Proving the ground-state spin of a ligand-bridged pair of spin-3/2 ions, with an extra electron as the crystal field varies

The cluster has seven orbitals and nine electrons, with model parameters in eV:
- ions A and B: orbitals d₁, d₂ and d₃ at ε = −5.6; U = 4, J = 0.6
- ligand L: orbital p at ε = 0; no interaction
Each atom has Σ εᵢnᵢ + U Σ nᵢ↑nᵢ↓, plus Kanamori's (U − 5J/2)nᵢnⱼ − 2J Sᵢ·Sⱼ + J(c†ᵢ↑c†ᵢ↓cⱼ↓cⱼ↑ + h.c.) for each pair of its orbitals. The hopping −t Σσ (c†ᵢσ cⱼσ + h.c.) has t = 1.5 for A(d₁)–L(p) and B(d₁)–L(p).

Let H(λ) be this Hamiltonian with λ eV added to the levels of A(d₁) and B(d₁). E(S) is the finite model's lowest energy with nine electrons and total spin S. Which spin is lowest at each point of 0.5 ≤ λ ≤ 3?

Lower bounds are rounded down, intervals where the spin is proved are rounded inwards, and those that contain a crossing outwards. Percentages come from the printed intervals.

Values on a grid prove nothing in between, but each E is a minimum of functions linear in λ, and so is concave. It therefore lies above the chord through any two lower bounds, between their points, and below the straight line ⟨H(λ)⟩ of any one trial state, whose slope is that state's occupation of the raised orbitals. The lower bounds below come from verified Cholesky factorizations (the numbers of multiplets are 490 for S = 1/2 and 224 for S = 3/2; 0.5 s in all), and the lines from the lowest state at each point, rounded upwards.

λ | E(1/2) ≥ | line above E(1/2) | E(3/2) ≥ | line above E(3/2) | other spins ≥
0.5 | −16.3204 | −17.4094 + 2.1784λ | −16.2635 | −17.3448 + 2.1628λ | −16.1328
1 | −15.2386 | −17.3885 + 2.15λ | −15.1890 | −17.3252 + 2.1364λ | −15.0816
1.2 | −14.8095 | −17.3779 + 2.1404λ | −14.7626 | −17.3155 + 2.1276λ | −14.6629
1.27 | −14.6598 | −17.374 + 2.1373λ | −14.6583 | −16.3574 + 1.338λ | −14.5166
1.5 | −14.1966 | −16.1487 + 1.3015λ | −14.3531 | −16.3275 + 1.3164λ | −14.0366
1.738 | −14.0399 | −14.6325 + 0.3411λ | −14.0423 | −16.2942 + 1.2958λ | −13.5411
1.75 | −14.0358 | −14.6297 + 0.3395λ | −14.0268 | −16.2925 + 1.2948λ | −13.5161
3 | −13.6934 | −14.3609 + 0.2226λ | −12.5743 | −15.9658 + 1.1306λ | −10.9301

The lines above E(1/2) from λ = 1.75 and 3 meet at λ ≈ 2.2994, at a height of −13.8491. The nearest rival chord, under E(3/2), is at −13.3884 there and clears both ends too, so S = 1/2 on that whole interval. Between λ = 3 and 1.75, the chord under E(3/2) minus the line −14.3609 + 0.2226λ above E(1/2) goes from 1.1188 to −0.05545, which gives S = 1/2 from 3 down to 1.810. Between λ = 1.5 and 1.27, the chord under E(1/2) minus the line −16.3275 + 1.3164λ above E(3/2) goes from 0.1563 to −0.004128, which gives S = 3/2 from 1.5 down to 1.276. The points were chosen one at a time, each near the middle of a long stretch that was still open. Using every interval's chords and the lines from its two ends, they decide this much:

point added | proved | share of the range left open
0.5 and 3 | S = 1/2 on (0.5, 0.58) and (2.11, 3) | 61%
1 | S = 1/2 on (0.5, 1.05) and (1.97, 3) | 37%
1.5 | S = 1/2 on (0.5, 1.1) and (1.84, 3); S = 3/2 on (1.3, 1.65) | 16%
1.2 | S = 1/2 on (0.5, 1.26) and (1.84, 3); S = 3/2 on (1.29, 1.65) | 8.8%
1.75 | S = 1/2 on (0.5, 1.26) and (1.741, 3); S = 3/2 on (1.285, 1.735) | 1.2%
1.27 | S = 1/2 on (0.5, 1.2716) and (1.741, 3); S = 3/2 on (1.2725, 1.7358) | 0.24%
1.738 | S = 1/2 on (0.5, 1.2716) and (1.7408, 3); S = 3/2 on (1.2725, 1.7403) | 0.056%

The doublet and the quartet cross somewhere in 1.2716 ≤ λ ≤ 1.2725. At λ = 1.27 their lines' slopes are 2.1373 and 1.338, so raising λ favours the quartet. The quartet and the doublet cross somewhere in 1.7403 ≤ λ ≤ 1.7408. At λ = 1.738 their lines' slopes are 1.2958 and 0.3411, so raising λ favours the doublet.